Charge transfer with five strictly correlated electrons on 10 sites of a square lattice

A finite lattice model has five electrons, at most one per site. The sites are A (1,0), B (2,0), C (0,1), D (1,1), E (2,1), F (1,2), G (2,2), H (1,3), J (2,3), K (1,4):

    A B
  C D E
    F G
    H J
    K

The softened Coulomb pair energy 120/√(r² + 2) is rounded to w = 69, 60, 49, 45, 38, 36, 35, 28, 28 at squared distances r² = 1, 2, 4, 5, 8, 9, 10, 16, 17. For 0 ≤ x ≤ 1 the mean occupations are ρ = A 1 − x, B 0.8, C 0.6, D 0.6, E 0.6, F 0.4, G 0.4, H 0.3, J 0.3, K x. A plan is a mixture of configurations (lists of occupied sites) with these means, and V(x) is the least mean repulsion of any plan.

The pair energies are
   B  C  D  E  F  G  H  J  K
A 69 60 69 60 49 45 36 35 28
B    45 60 69 45 49 35 36 28
C       69 49 60 45 45 38 35
D          69 69 60 49 45 36
E             60 69 45 49 35
F                69 69 60 49
G                   60 69 45
H                      69 69
J                         60

Lower bounds. For a potential u on the sites, let c be the least of repulsion minus summed u over the 252 configurations. Averaging over a plan gives V(x) ≥ c + Σ u_i ρ_i(x), a line of slope u_K − u_A. Each u below is optimal at the stated x, and a configuration that attains c is in brackets.
1. At x = 0, u = (103, 89, 74, 122, 117, 96, 88, 44, 41, 0) has c = 513 − 427 = 86 (ABCEH) and Σuρ = 461.1 − 103x, so V ≥ 547.1 − 103x.
2. At x = 1, u = (18, 17, 18, 58, 52, 56, 47, 36, 25, 0) has c = 496 − 164 = 332 (ADEHK) and Σuρ = 167.9 − 18x, so V ≥ 499.9 − 18x.
3. Lines 1 and 2 cross at x ≈ 0.56, where u = (68, 62, 51, 94, 85, 77, 65, 43, 36, 0) has c = 489 − 289 = 200 (ABCGH) and Σuρ = 336.1 − 68x, so V ≥ 536.1 − 68x.
4. Lines 1 and 3 cross at x ≈ 0.31, where u = (83, 76, 65, 108, 100, 90, 79, 43, 37, 0) has c = 536 − 393 = 143 (ABCFG) and Σuρ = 399.2 − 83x, so V ≥ 542.2 − 83x.
5. Lines 2 and 3 cross at x ≈ 0.72, where u = (38, 37, 27, 72, 62, 65, 52, 40, 30, 0) has c = 476 − 192 = 284 (ABFGK) and Σuρ = 232 − 38x, so V ≥ 516 − 38x.
6. Lines 1 and 4 cross at x ≈ 0.25, where u = (90, 79, 68, 111, 104, 90, 80, 43, 38, 0) has c = 513 − 384 = 129 (ABCEH) and Σuρ = 415.3 − 90x, so V ≥ 544.3 − 90x.
7. Lines 3 and 4 cross at x ≈ 0.41, where u = (69, 62, 52, 94, 85, 76, 64, 42, 36, 0) has c = 489 − 289 = 200 (ABCGH) and Σuρ = 336.6 − 69x, so V ≥ 536.6 − 69x.
8. Lines 3 and 5 cross at x = 0.67, where u = (59, 58, 42, 87, 81, 74, 65, 43, 36, 0) has c = 532 − 312 = 220 (ABDGH) and Σuρ = 310.7 − 59x, so V ≥ 530.7 − 59x.
9. Lines 2 and 5 cross at x ≈ 0.81, where u = (20, 18, 19, 59, 53, 57, 48, 36, 26, 0) has c = 496 − 168 = 328 (ADEHK) and Σuρ = 173.6 − 20x, so V ≥ 501.6 − 20x.
10. Lines 1 and 6 cross at x ≈ 0.22, where u = (96, 83, 70, 115, 110, 92, 84, 43, 40, 0) has c = 513 − 402 = 111 (ABCEH) and Σuρ = 434.7 − 96x, so V ≥ 545.7 − 96x.

Upper bounds. At both ends, and wherever the highest line changes, a plan attains it:
x = 0: 0.3 ABCFG + 0.3 ABDEH + 0.2 ACDEJ + 0.1 ABCEJ + 0.1 ABDFG costs 0.3·536 + 0.3·561 + 0.2·543 + 0.1·510 + 0.1·584 = 547.1.
Lines 1 and 10, x = 1.4/7 = 0.2: 0.2 ABCFG + 0.2 ABDGH + 0.2 ADEFK + 0.2 BCDEJ + 0.1 ABCEH + 0.1 ABCEJ costs 0.2·536 + 0.2·532 + 0.2·524 + 0.2·529 + 0.1·513 + 0.1·510 = 526.5.
Lines 10 and 6, x = 1.4/6 = 7/30: 7/30 BCDEJ + 1/6 ABCFG + 1/6 ABDGH + 2/15 ABCEH + 2/15 ADEFK + 1/15 ABDFJ + 1/15 ACEGK + 1/30 ABEFK costs (7/30)·529 + (1/6)·536 + (1/6)·532 + (2/15)·513 + (2/15)·524 + (1/15)·537 + (1/15)·471 + (1/30)·492 = 523.3.
Lines 6 and 4, x = 2.1/7 = 0.3: 0.3 BCDEJ + 0.2 ABCGH + 0.2 ADEFK + 0.1 ABCFG + 0.1 ABDGH + 0.1 ABEFK costs 0.3·529 + 0.2·489 + 0.2·524 + 0.1·536 + 0.1·532 + 0.1·492 = 517.3.
Lines 4 and 7, x = 5.6/14 = 0.4: 0.2 ABCGH + 0.2 ABDGK + 0.2 ADEFK + 0.2 BCEFJ + 0.1 BCDEH + 0.1 BCDEJ costs 0.2·489 + 0.2·489 + 0.2·524 + 0.2·511 + 0.1·535 + 0.1·529 = 509.
Lines 7 and 3, x = 0.5: 0.2 ABDGK + 0.2 BCEFJ + 0.1 ABCGH + 0.1 ADEFK + 0.1 ADEHJ + 0.1 BCDEH + 0.1 BCDGK + 0.1 BCEFK costs 0.2·489 + 0.2·511 + 0.1·489 + 0.1·524 + 0.1·526 + 0.1·535 + 0.1·472 + 0.1·475 = 502.1.
Lines 3 and 8, x = 5.4/9 = 0.6: 0.3 BCEFK + 0.2 ADEHJ + 0.2 BCDGK + 0.1 ABDGH + 0.1 ABDGK + 0.1 BCEFJ costs 0.3·475 + 0.2·526 + 0.2·472 + 0.1·532 + 0.1·489 + 0.1·511 = 495.3.
Lines 8 and 5, x = 14.7/21 = 0.7: 0.3 BCDGK + 0.2 ADEHJ + 0.2 BCEFK + 0.1 ABFGK + 0.1 BCEHJ + 0.1 BDEFK costs 0.3·472 + 0.2·526 + 0.2·475 + 0.1·476 + 0.1·480 + 0.1·520 = 489.4.
Lines 5 and 9, x = 14.4/18 = 0.8: 0.2 BCDGK + 0.2 BCEFK + 0.2 BCEHJ + 0.2 BDFGK + 0.1 ADEHK + 0.1 ADEJK costs 0.2·472 + 0.2·475 + 0.2·480 + 0.2·510 + 0.1·496 + 0.1·486 = 485.6.
Lines 9 and 2, x = 1.7/2 = 0.85: 0.25 BDFGK + 0.15 ADEHK + 0.15 BCDGK + 0.15 BCEFK + 0.15 BCEHJ + 0.1 BCEJK + 0.05 CDEJK costs 0.25·510 + 0.15·496 + 0.15·472 + 0.15·475 + 0.15·480 + 0.1·444 + 0.05·485 = 484.6.
x = 1: 0.4 BDFGK + 0.3 BCEHK + 0.2 CDEJK + 0.1 BCEJK costs 0.4·510 + 0.3·455 + 0.2·485 + 0.1·444 = 481.9.
Mixing neighbouring plans attains it in between, so V is exact throughout. Its greatest sag below its end-to-end chord is 12.68, and relative to that the largest gap was 67% with 2 lines, 13% with 3 or 4, 5.0% with 5 to 7 and 0.85% with 8 or 9.

At a kink two potentials are optimal, so their difference stops a combination of counts n from fluctuating:
x | slope | in every optimal plan
0.2 | −103 → −96 | 7n(K) + 6n(HJ) + 3n(CFG) + n(B) = 10, and also n(BK) = 1
7/30 | −96 → −90 | 2n(HK) + n(CFJ) − n(AE) = 1
0.3 | −90 → −83 | 3n(FHK) + 2n(GJ) − n(E) − 4n(A) = 1, and also n(AEGJ) = 2
0.4 | −83 → −69 | 14n(K) + 13n(HJ) + n(C) − n(EG) = 13, and also n(HJK) = 1
0.5 | −69 → −68 | n(FGH) − n(AC) = 0
0.6 | −68 → −59 | 9n(AC) + 7n(D) + 4n(BE) + 3n(F) = 20, and also n(AC) = 1
0.7 | −59 → −38 | 21n(K) + 18n(H) + 15n(J) + 12n(F) + 8n(G) + 6n(CD) + 2n(E) = 41, and also n(HK) = 1
0.8 | −38 → −20 | 4n(K) − 4n(CF) − 5n(E) − 9n(D) − 14n(A) − 15n(B) = −24, and also n(AB) = 1
0.85 | −20 → −18 | n(HK) − n(A) = 1
For any bias b between −59 and −38, V(x) − bx is least at x = 0.7.